Weighted cluster bounds for the Hubbard model on a chain with triangles and five sites per cell at n = 1

Spin-½ electrons move on an infinite one-dimensional lattice with sites A, B, C, D and E in each cell. Each cell's bonds, with the far end's cell offset in brackets, are of three types:
  α: A–B, B–C, A–B(1), C–B(1)
  β: A–C
  γ: A–D, C–E
Coordination numbers are 4 for A, B and C, and 1 for D and E.

  H = −Σ_bonds t T_ij + Σ_sites U d_i,

with T_ij = Σ_σ (c†_iσ c_jσ + h.c.), n_i = n_i↑ + n_i↓ and d_i = n_i↑ n_i↓. Here t = 1 and U = 4. There is n = 1 electron per site, and e is the ground-state energy per site. How well do clusters of 2 to 8 sites, and stars, bound e from below?

Bounds are rounded outwards (lower ones down, upper ones up), and levels are rounded down unless marked “about”. Unless stated otherwise, gaps and percentages come from the printed numbers.

Single bonds. Sharing each site's terms equally among its bonds writes H − μ Σ n_i, with μ = 2, as a sum of two-site operators h.
  α, 4 per cell (1 = A, 2 = B): h = −T_12 + (d_1 + d_2) − 0.5(n_1 + n_2). With N = 0 to 4 electrons the lowest levels are 0, −1.5, −0.5 − 0.5√17 ≥ −2.5616, −1.5 and 0.
  β, 1 per cell (1 = A, 2 = C): the same h as α.
  γ, 2 per cell (1 = A, 2 = D): h = −T_12 + d_1 + 4 d_2 − 0.5 n_1 − 2 n_2. The levels are 0, −2.5, −1.25 − 0.25√89 ≥ −3.6085, −2.5 and 0.
A cell has ⟨Σ n_i⟩ = 5, so e ≥ [4 × (−2.5616) − 2.5616 + 2 × (−3.6085) + 2 × 5]/5 = −2.0050.

Stars. Give each site its own terms, with μ = 2, and half of each of its bonds. Its neighbours then enter through a single orbital 2, with hopping ½√(Σt²).
  A and C: Σt² = 4 × 1², so h = −T_12 + 4 d_1 − 2 n_1, with lowest levels 0, −1 − √2 ≥ −2.4143, −1 − √5 ≥ −3.2361, −1 − √2 ≥ −2.4143 and 0 for N = 0 to 4.
  B: Σt² = 4 × 1², so h = −T_12 + 4 d_1 − 2 n_1, with lowest levels 0, −1 − √2 ≥ −2.4143, −1 − √5 ≥ −3.2361, −1 − √2 ≥ −2.4143 and 0 for N = 0 to 4.
  D and E: Σt² = 1², so h = −0.5 T_12 + 4 d_1 − 2 n_1, with lowest levels 0, −1 − 0.5√5 ≥ −2.1181, −1 − √2 ≥ −2.4143, −1 − 0.5√5 ≥ −2.1181 and 0 for N = 0 to 4.
So e ≥ [2 × (−3.2361) − 3.2361 + 2 × (−2.4143) + 2 × 5]/5 ≥ −0.9074.

Upper bounds come from trial states. Uncorrelated sites, filled at random so as to minimize just the on-site terms, have energy 0. A Hartree–Fock state (local spins up to 0.43, a net spin of 0.10 per site) gives e ≤ −0.5395. Matrix-product states of bond dimension 16, 40 and 100 give e ≤ −0.6315, −0.6415 and −0.6425, the last with Sᶻ = 1/2 per cell. A gap is the distance from a lower bound to −0.6425, relative to the energy 0.6425 gained over the uncorrelated sites.

Anderson's clusters. Averaging a ground state over the lattice's symmetries keeps its energy and gives equivalent terms equal means. The equivalent sites are A ~ C and D ~ E. So if a cluster operator h has the same total coefficient, for each type of term, as one cell of H − μ Σ n_i, then 5e − 5μ = ⟨h⟩, which is at least the lowest level λ of h over all sectors of particle number and Sᶻ. Each bound has its own best μ, and a cluster's means refer to a mixture of the lowest states of h with the right density. Several clusters (I, II, …) may share h, and then their λ add. In equal sharing, each of them counts once for every symmetric copy that it has per cell. The table gives the lower bound on e when each total is shared equally, and when the shares are optimized. Sites are named by position, so B1 is site B of cell 1.
row | sites | shape | bonds | largest sector | equal weights | optimized | gap | seconds
(a) | A0 B0 C0; A0 C0 D0 | triangle; path | 2α 1β; 1β 1γ | 9 | −1.2871 | −1.2174 | 89% | 0.1
(b) | A0 C0 D0; A0 B0 D0 | path; path | 1β 1γ; 1α 1γ | 9 | −1.5894 | −1.5750 | 145% | 0.1
(c) | A0 B0 C0 D0 | triangle, one dangling site | 2α 1β 1γ | 36 | −1.0733 | −0.9988 | 55% | <0.1
(d) | A0 B0 C0 D0 B1 | two triangles, one dangling site | 4α 1β 1γ | 100 | −0.8223 | −0.7440 | 16% | 0.1
(e) | A0 B0 C0 D0 E0 B1 | two triangles, two dangling sites | 4α 1β 2γ | 400 | −0.7134 | −0.7134 | 11% | 0.2
(f) | A0 B0 C0 D0 A1 B1 C1 | three triangles, one dangling site | 6α 2β 1γ | 1225 | −0.8851 | −0.7149 | 11% | 2
(g) | A0 B0 C0 D0 E0 A1 B1 | two triangles, three dangling sites | 5α 1β 2γ | 1225 | −0.8112 | −0.7023 | 9.3% | 1
(h) | A0 B0 C0 D0 A1 B1 C1 B2 | four triangles, one dangling site | 8α 2β 1γ | 4900 | −0.8541 | −0.7100 | 11% | 12
(i) | A0 B0 C0 D0 E0 A1 B1 C1 | three triangles, two dangling sites | 6α 2β 2γ | 4900 | −0.7864 | −0.6879 | 7.1% | 5
With equal weights (f), (g), (h) and (i) each lose to some smaller cluster. Optimized, (g) with 7 sites beats every equal-weight row. At equal size, optimized (g) beats (f) and (i) beats (h) despite having fewer bonds.

Number the sites as listed, from 1. Row (a) has bonds α 12 23, β 13 in I and β 12, γ 13 in II. Its optimized weights, at μ = 3.11, round to
  h on I = −4(T_12 + T_23)/2 − T_13 + 6.42(d_1 + d_3)/2 + 4 d_2 − 3.39(n_1 + n_3)/2 − 3.11 n_2.
  h on II = −2 T_13 + 1.58 d_1 + 8 d_3 − 2.83 n_1 − 6.22 n_3.
With 0, 1, 2, … electrons the lowest levels are about 0.00, −5.74, −10.322, −10.318, −8.70, −6.12, −2.58 on I; 0.00, −7.15, −11.318, −11.318, −11.318, −11.294, −8.52 on II. The proved minima give e ≥ [−10.3224 − 11.3184 + 3.11 × 5]/5 ≥ −1.2182. A separate certificate, not shown, has less rounded coefficients, and its own minima over all particle numbers give −1.2174.

Row (c) has bonds α 12 23, β 13, γ 14. Its optimized weights, at μ = 2.17, round to
  h = −2.86 T_12 − 1.14 T_23 − T_13 − 2 T_14 + 8.18 d_1 − 0.18 d_3 + 4 d_2 + 8 d_4 − 4.29 n_1 − 0.05 n_3 − 2.17 n_2 − 4.34 n_4.
The levels are about 0.00, −7.47, −13.08, −15.845, −15.844, −15.27, −13.32, −8.52, −1.70. The proved minimum gives e ≥ [−15.8450 + 2.17 × 5]/5 = −0.9990. A separate certificate with less rounded coefficients gives −0.9988.

Row (d) has bonds α 12 15 23 35, β 13, γ 14. Its optimized weights, at μ = 1.97, round to
  h = −3.01(T_12 + T_15)/2 − 0.99(T_23 + T_35)/2 − T_13 − 2 T_14 + 7.43 d_1 + 0.57 d_3 + 4(d_2 + d_5)/2 + 8 d_4 − 3.61 n_1 − 0.33 n_3 − 1.97(n_2 + n_5)/2 − 3.94 n_4.
The levels are about 0.00, −6.37, −10.94, −12.84, −13.566, −13.570, −13.21, −12.15, −10.61, −6.13, 0.30. The proved minimum gives e ≥ [−13.5703 + 1.97 × 5]/5 ≥ −0.7441. A separate certificate with less rounded coefficients gives −0.7440.

Row (i) has bonds α 12 17 23 37 67 78, β 13 68, γ 14 35. In its certificate, at μ = 1.94, h is the sum over rows of the coefficient times the average of the operators.
operators | equal share | mean at equal shares (uncertified) | optimized coefficient, rounded
T_ij on α bonds, total −4:
  T_12, T_23 | 1/3 | 0.74 | −1.5
  T_17, T_37 | 1/3 | 0.54 | −2.07
  T_67, T_78 | 1/3 | 1.10 | −0.43
T_ij on β bonds, total −1:
  T_13 | 1/2 | 0.29 | −0.93
  T_68 | 1/2 | 0.13 | −0.07
d_i on A and C, total 8:
  d_1, d_3 | 1/2 | 0.14 | 8
  d_6, d_8 | 1/2 | 0.11 | 0
d_i on B, total 4:
  d_2 | 1/2 | 0.07 | 0.55
  d_7 | 1/2 | 0.12 | 3.45
n_i on A and C, total −3.88:
  n_1, n_3 | 1/2 | 0.99 | −3.75
  n_6, n_8 | 1/2 | 1.04 | −0.13
n_i on B, total −1.94:
  n_2 | 1/2 | 0.97 | −0.27
  n_7 | 1/2 | 0.91 | −1.67
The terms that leave no choice add −2(T_14 + T_35)/2 + 8(d_4 + d_5)/2 − 3.88(n_4 + n_5)/2.
The levels are about 0.00, −4.32, −8.00, −10.23, −11.95, −12.69, −12.99, −13.143, −13.144, −13.139, −13.134, −12.80, −11.62, −9.17, −6.58, −3.07, 0.60. The proved minimum gives e ≥ [−13.1443 + 1.94 × 5]/5 ≥ −0.6889. A separate certificate with less rounded coefficients gives −0.6879. Equal weights let ⟨T_67⟩ exceed ⟨T_17⟩ by 0.56, and the optimum brings both to about 0.75.

Reweighting (i) gains 0.0985, or 68% of its gap at equal weights. By the unrounded bounds of separate runs, reweighting only T_ij gives 26% of that gain, only d_i gives 4% and only n_i gives 2%. Reweighting all but T_ij gives 32%, all but d_i gives 26% and all but n_i gives 45%.

The gap 0.0454 of (i) splits among the terms of H by the difference of their uncertified means:
term | coefficient per site | mean in the bound | in the best trial state | part of the gap
T_ij on α bonds | −0.8 | 0.7513 | 0.6446 | 0.085
T_ij on β bonds | −0.2 | 0.3787 | 0.4301 | −0.010
T_ij on γ bonds | −0.4 | 1.1249 | 1.1738 | −0.020
d_i on A and C | 1.6 | 0.1337 | 0.1294 | −0.007
d_i on B | 0.8 | 0.0970 | 0.0983 | 0.001
d_i on D and E | 1.6 | 0.0921 | 0.0893 | −0.004

Result: −0.6879 ≤ e ≤ −0.6425, a gap of 7.1%. The lower bound comes from the separate certificate for row (i). The best mean-field energy found, −0.5395, is too high by 0.1030 to 0.1484.